Frustrating spins 1/2 on a 9-site fragment of the face-centred cubic lattice

All 9 sites have spin s = 1/2. H = Σ J Sᵢ·Sⱼ over 18 bonds:
J = 1 on 1–2, 2–3, 2–4, 2–5, 2–6, 2–7, 4–8, 5–9, 6–8, 7–9
J = x on 1–4, 1–5, 3–6, 3–7, 4–5, 4–6, 5–7, 6–7
As x rises from 0, bound the first point x* at which the ground state's total spin changes.

Bounds are rounded outwards (lower ones down, upper ones up), and the intercepts and slopes of the states' lines are rounded up. Percentages come from the printed bounds.

Write H = A + xB. For x ≤ 0, Lieb–Mattis applies to the sublattices {1,3…7} and {2,8,9}, of spins 6×1/2 = 3 and 3×1/2 = 3/2, so S = 3/2. Let E be the lowest energy with S = 3/2, and F that of the other 4 sectors. Certified diagonalization (<0.1 s) gives, at x = 0:
S | multiplets | energy ≥ | slope ⟨B⟩ ≤
1/2 | 42 | −3.382 | 0.840
3/2 | 48 | −3.827 | 1.626
5/2 | 27 | −2.548 | 1.882
7/2 | 8 | −1.082 | 1.997
9/2 | 1 | 2.499 | 2.001

Split B into solvable pieces, with S(…) summing spins:
  0.5 S(1,4,5)² ≥ 0.5×(1/2)×(3/2) = 0.375; likewise S(3,6,7)²
  S₄·S₆ ≥ −(1/2)×(1/2 + 1) = −0.75; likewise S₅·S₇
Subtract the squares' s(s+1) terms, 3×0.75 = 2.25. So B ≥ 2×0.375 − 2×0.75 − 2.25 = −3. By Weyl, F ≥ −3.382 − 3x while E's state at x = 0 gives E ≤ −3.826 + 1.626x, so x* ≥ 0.444/4.626 ≥ 0.0959.

E and F are concave, so they lie above their chords and below their states' lines ⟨A⟩ + x⟨B⟩. The spin holds while one of E's lines is under F's chords, and has changed once one of F's lines is under E's chords. A coarse scan first finds the spin changed at x = 0.5, so start there.
x = 0.5: E ≥ −3.101 with line −3.701 + 1.204x, and F ≥ −3.304 (S = 1/2) with line −3.114 − 0.378x.
  −3.701 + 1.204x minus F's chord is −0.319 at 0 and 0.205 at 0.5, so x* ≥ 0.5×0.319/0.524 ≥ 0.304.
  −3.114 − 0.378x minus E's chord is 0.713 at 0 and −0.202 at 0.5, so x* ≤ 0.5×0.713/0.915 ≤ 0.390.
x = 0.35: E ≥ −3.296 with line −3.78 + 1.386x, and F ≥ −3.266 (S = 1/2) with line −3.219 − 0.133x.
  [0, 0.35] is safe: at worst, at 0.35, −3.294 < −3.266.
  −3.78 + 1.386x minus F's chord is −0.0289 at 0.35 and 0.217 at 0.5, so x* ≥ 0.35 + 0.15×0.0289/0.2459 ≥ 0.3676.
  −3.219 − 0.133x minus E's chord is 0.03045 at 0.35 and −0.1845 at 0.5, so x* ≤ 0.35 + 0.15×0.03045/0.21495 ≤ 0.3713.
x = 0.373: E ≥ −3.2638 with line −3.7719 + 1.3628x, and F ≥ −3.2694 (S = 1/2) with line −3.2068 − 0.1675x.
  −3.7719 + 1.3628x minus F's chord is −0.02892 at 0.35 and 0.0058244 at 0.373, so x* ≥ 0.35 + 0.023×0.02892/0.0347444 ≥ 0.3691.
  −3.2068 − 0.1675x minus E's chord is 0.030575 at 0.35 and −0.0054775 at 0.373, so x* ≤ 0.35 + 0.023×0.030575/0.0360525 ≤ 0.3696.

So 0.3691 ≤ x* ≤ 0.3696. The width is 0.14% of the lower end, and Weyl's bound reached 26% of that end. To first order in x, S = 1/2 would cross at (−3.382 + 3.827)/(1.626 − 0.84) ≈ 0.566. Classical spins start to cant near 0.333. Further diagonalization finds a ground state with S = 1/2 at x = 0.371, 0.5, 1, 1.5, 2, 3, 5 and 10.